The saturation field of the spin-1 XXZ J₁–J₂ chain with single-ion anisotropy

Each site n ∈ ℤ has a spin Sₙ of length 1 (ħ = 1), and

H = H₀ − h Sᶻ_total, with H₀ = Σₙ [−(SˣₙSˣₙ₊₁ + SʸₙSʸₙ₊₁) − 3 SᶻₙSᶻₙ₊₁ + 0.75 (SˣₙSˣₙ₊₂ + SʸₙSʸₙ₊₂) + 2.25 SᶻₙSᶻₙ₊₂ + 0.5 (Sᶻₙ)²].

Bracket h_sat, the least h at which the polarized state is a ground state.

Bounds, and their ratios to the one-magnon threshold h₁, are rounded outwards (lower ones down, upper ones up), sometimes with a tiny safety margin. Those ratios and the excesses come from the printed numbers.

The polarized state has ⟨H₀⟩ = −3 × 1 + 2.25 × 1 + 0.5 × 1 = −0.25 per site. A magnon (one spin lowered by a step) of momentum k costs h + T(k), with T(k) = 1 − 2 cos k + 1.5 cos 2k.

With u = cos k, h + T = h + 3u² − 2u − 0.5. This is h + 0.5 at k = 0 and h + 4.5 at k = π. Over all k, the largest root in h occurs at cos k = 1/3. Below it a magnon lowers the energy, so h_sat ≥ h₁ = 5/6, where h + T = 3(u − 1/3)².

For each spin let ν = s − Sᶻ and β = S⁺/√(2s). Then, summing the quadratic form over sites, H = const + β†(h + T)β + V, with

V = Σₙ [−3 νₙνₙ₊₁ + 2.25 νₙνₙ₊₂ + (h + 2) νₙ(νₙ − 1)/2].

At h = 5/6, with |A|² = A†A, β†(h + T)β = Σₙ [(1/24) |3S⁺ₙ − 2S⁺ₙ₊₁ + 3S⁺ₙ₊₂|²]. Magnons attract through νₙνₙ₊₁, so h₁ might not suffice.

N magnons that change H₀ by E prove h_sat ≥ −E/N. A site named twice is lowered twice. On Bloch sums of the magnon pairs S₁S₂, S₁S₄, S₁S₆ and S₁S₈ with momentum π, H₀ changes by [[−2.5, 1.5, 0, 0], [1.5, 2, 1.5, 0], [0, 1.5, 2, 1.5], [0, 0, 1.5, 2]], with lowest level at most −2.9994, so h_sat ≥ 1.4997, above h₁. Each row below limits the span from the first magnon to the last, in sites, which cramps the larger N.

N | greatest span | states | momentum | mean span | h_sat ≥ | above h₁?
2 | 48 | 49 | π | 1.2 | 1.4999 | yes
3 | 24 | 324 | 0.75π | 1.9 | 1.3855 | yes
4 | 12 | 430 | 0 | 1.5 | 1.8531 | yes
5 | 8 | 378 | 0 | 2.7 | 1.6867 | yes
6 | 6 | 216 | π | 5.2 | 1.5161 | yes

The four magnons favour S₁S₁S₂S₂ (58%), S₁S₂S₂S₃ (34%) and S₁S₂S₃S₄ (2.8%), with the rest spread over other configurations.

From above, H is the sum of the translates of

K = −(1/2) (Sˣ₁Sˣ₂ + Sʸ₁Sʸ₂ + Sˣ₂Sˣ₃ + Sʸ₂Sʸ₃) − (3/2) (Sᶻ₁Sᶻ₂ + Sᶻ₂Sᶻ₃) + (3/4) (Sˣ₁Sˣ₃ + Sʸ₁Sʸ₃) + (9/4) Sᶻ₁Sᶻ₃ + (1/6) [(Sᶻ₁)² + (Sᶻ₂)² + (Sᶻ₃)²] − h[(1/3) (Sᶻ₁ + Sᶻ₂ + Sᶻ₃)],

whose polarized state lies below all its states with 1, 2, 3 and 4 magnons beyond h ≈ 5.00000, 2.972, 2.151 and 1.486 respectively (no larger number needs more than the highest of these), so h_sat ≤ 5.00001. Longer runs of sites, and added terms that cancel between translates, give these upper bounds:

cluster | equal shares | best terms added | excess over 1.8531 | time
S₁S₂S₃ | 5.00001 | 2.117 | 14% | 0.05 s
S₁…S₄ | 2.678 | 2.050 | 11% | 0.07 s
S₁…S₅ | 2.311 | 1.900 | 2.5% | 0.3 s

So 1.8531 ≤ h_sat ≤ 1.900, which is 2.2 to 2.3 times h₁. The lower bound comes from the row with N = 4 and greatest span 12, and the upper from the row S₁…S₅, by separate certificates that are not printed.

With coupling g on (Sᶻₙ)², and 2, 3 and 4 magnons kept within spans of only 32, 16 and 10 sites, which can understate or hide their binding:

g | h₁ | reached at | from 2 to 4 magnons | best upper bound on S₁…S₅
0.25 | 7/12 | cos k = 1/3 | 1.8036 (N = 4) | 1.8421
0.75 | 13/12 | cos k = 1/3 | 1.9174 (N = 4) | 1.9729
1 | 4/3 | cos k = 1/3 | 2.0016 (N = 4) | 2.1712
1.5 | 11/6 | cos k = 1/3 | 2.4999 (N = 2) | 2.6712
2 | 7/3 | cos k = 1/3 | 2.9999 (N = 2) | 3.1712